³²Al in Elliott's model with Majorana exchange, spin–orbit coupling and pairing: Casimir bounds

³²Al is modelled as five protons and eleven neutrons in the sd shell, a finite basis of six oscillator orbitals, outside ¹⁶O. In MeV,
H = −0.05 Q·Q − 0.2 M − 0.5 Σl·s − 0.4 P,
where Q = Σ √(16π/5) r²Y₂ is Elliott's quadrupole operator within the shell (oscillator length 1), M sums the exchange of positions over all pairs, Σl·s is the spin–orbit coupling, and P is isovector pairing, which has the eigenvalue 6 on one fully coherent L = S = 0 pair. Bound the ground-state energy E.

After allowing for any numerical error, bounds are rounded outwards (lower ones down, upper ones up). Gaps come from the printed numbers.

E is at least the sum of the terms' separate minima, which group theory bounds. Q·Q = 4C − 3L(L + 1) ≤ 4C, with the SU(3) Casimir C = λ² + μ² + λμ + 3λ + 3μ. The orbital symmetry is a Young diagram of 16 boxes, with at most four columns (for the four spin–isospin states), the first two holding at least 11. Its greatest C comes from giving its rows to orbitals (n_z, n_x, n_y) in an extreme order, with λ = Σ(n_z − n_x) and μ = Σ(n_x − n_y). For [4 4 3 2 2 1],
4·(2,0,0) + 4·(1,1,0) + 3·(0,2,0) + 2·(1,0,1) + 2·(0,1,1) + (0,0,2) = (14, 12, 6), so (λ, μ) = (2, 6) and C = 76.
Another order gives 4·(2,0,0) + 4·(1,1,0) + 3·(1,0,1) + 2·(0,2,0) + 2·(0,1,1) + (0,0,2) = (15, 10, 7), so (λ, μ) = (5, 3) and C = 73.
M is fixed by the diagram, as pairs in a row minus pairs in a column: 17 − 29 = −12.
The six diagrams are:
diagram | quanta | (λ, μ) | C | M | −0.2 C − 0.2 M
[4 4 3 2 2 1] | (14, 12, 6) | (2, 6) | 76 | −12 | −12.8
[4 3 3 3 2 1] | 4·(2,0,0) + 3·(1,1,0) + 3·(1,0,1) + 3·(0,2,0) + 2·(0,1,1) + (0,0,2) = (14, 11, 7) | (3, 4) | 58 | −15 | −8.6
[4 4 2 2 2 2] | 4·(2,0,0) + 4·(1,1,0) + 2·(1,0,1) + 2·(0,2,0) + 2·(0,1,1) + 2·(0,0,2) = (14, 10, 8) | (4, 2) | 46 | −16 | −6
[4 3 3 2 2 2] | 4·(2,0,0) + 3·(1,1,0) + 3·(1,0,1) + 2·(0,2,0) + 2·(0,1,1) + 2·(0,0,2) = (14, 9, 9) | (5, 0) | 40 | −18 | −4.4
[3 3 3 3 3 1] | 3·(2,0,0) + 3·(1,1,0) + 3·(1,0,1) + 3·(0,2,0) + 3·(0,1,1) + (0,0,2) = (12, 12, 8) | (0, 4) | 28 | −20 | −1.6
[3 3 3 3 2 2] | 3·(2,0,0) + 3·(1,1,0) + 3·(1,0,1) + 3·(0,2,0) + 2·(0,1,1) + 2·(0,0,2) = (12, 11, 9) | (1, 2) | 16 | −22 | 1.2

Next, l·s is 1 in d5/2, 0 in s1/2 and −3/2 in d3/2. Filling in that order with protons and with neutrons, Σl·s ≤ [5·1] + [6·1 + 2·0 + 3·(−3/2)] = 13/2. The SO(5) quasi-spin Casimir gives P = (16 − v)(14 − v)/8 + [t(t + 1) − T(T + 1)]/2, when v nucleons of isospin t are unpaired. For T ≥ 3, its greatest values are 18 at (v, t, T) = (0, 0, 4), 16 at (2, 1, 3), 15 at (2, 0, 3), 12 at (2, 1, 4) and 12 at (4, 2, 3). Together, E ≥ −12.8 − 0.5·(13/2) − 0.4·18 = −23.25 MeV.

The density-matrix conditions DQG (⟨O†O⟩ ≥ 0 for O quadratic in the nucleon operators) and T1, T2 (⟨O†O + OO†⟩ ≥ 0 for cubic O), averaged over isospin with ⟨T²⟩ ≥ 12, treat the terms together. The caps Q·Q ≤ 304, M ≤ −12, Σl·s ≤ 13/2 and P ≤ 18 can be added to them. Gaps to the best upper bound are shares of the quadrupole energy's cap, 15.2 MeV, and the relaxations' means are uncertified.
method | bound | gap | ⟨Q·Q⟩ | ⟨M⟩ | ⟨Σl·s⟩ | ⟨P⟩ | time
separate minima | ≥ −23.25 | 38% | – | – | – | – | –
DQG | ≥ −32.79 | 101% | 511.83 | −8.00 | 0.00 | 21.99 | 80 ms
DQG, caps | ≥ −22.52 | 34% | 304.00 | −12.00 | 5.03 | 18.00 | 90 ms
DQG, T1, T2 | ≥ −25.77 | 55% | 400.74 | −9.24 | 0.73 | 18.02 | 0.7 s
DQG, T1, T2, caps | ≥ −22.08 | 31% | 304.00 | −12.00 | 4.15 | 18.00 | 0.7 s
Hartree–Fock | ≤ −14.80 | – | 258.10 | −12.09 | 1.04 | 9.50 | 0.7 s
diagonalization | ≤ −17.42 | – | 292.55 | −12.05 | 0.84 | 11.97 | 0.3 s

The DQG optimum exceeds Q·Q's cap by 207.83, M's cap by 4 and P's cap by 3.99. Adding one cap alone raises its bound to −23.47 for Q·Q, −27.97 for M and −31.21 for P, and the other changes nothing to these digits. With T1 and T2, the optimum exceeds Q·Q's cap by 96.74, M's cap by 2.76 and P's cap by 0.02. Bounding only the mean of T² admits states of lower isospin, for which these caps needn't hold. In the best trial state, the terms fall short of their caps by 0.05·(304 − 292.55) ≈ 0.57 MeV (Q·Q), 0.2·(−12 − (−12.05)) ≈ 0.01 MeV (M), 0.5·(6.5 − 0.84) ≈ 2.83 MeV (Σl·s) and 0.4·(18 − 11.97) ≈ 2.41 MeV (P). In all, −22.08 ≤ E ≤ −17.42 MeV, with the lower bound from the row for DQG, T1, T2 and caps, whose own certificate isn't printed. Since no other term can pass its cap, the ground state has ⟨Q·Q⟩ ≥ (17.42 − 0.2·(−12) − 0.5·(13/2) − 0.4·18)/0.05 ≥ 187.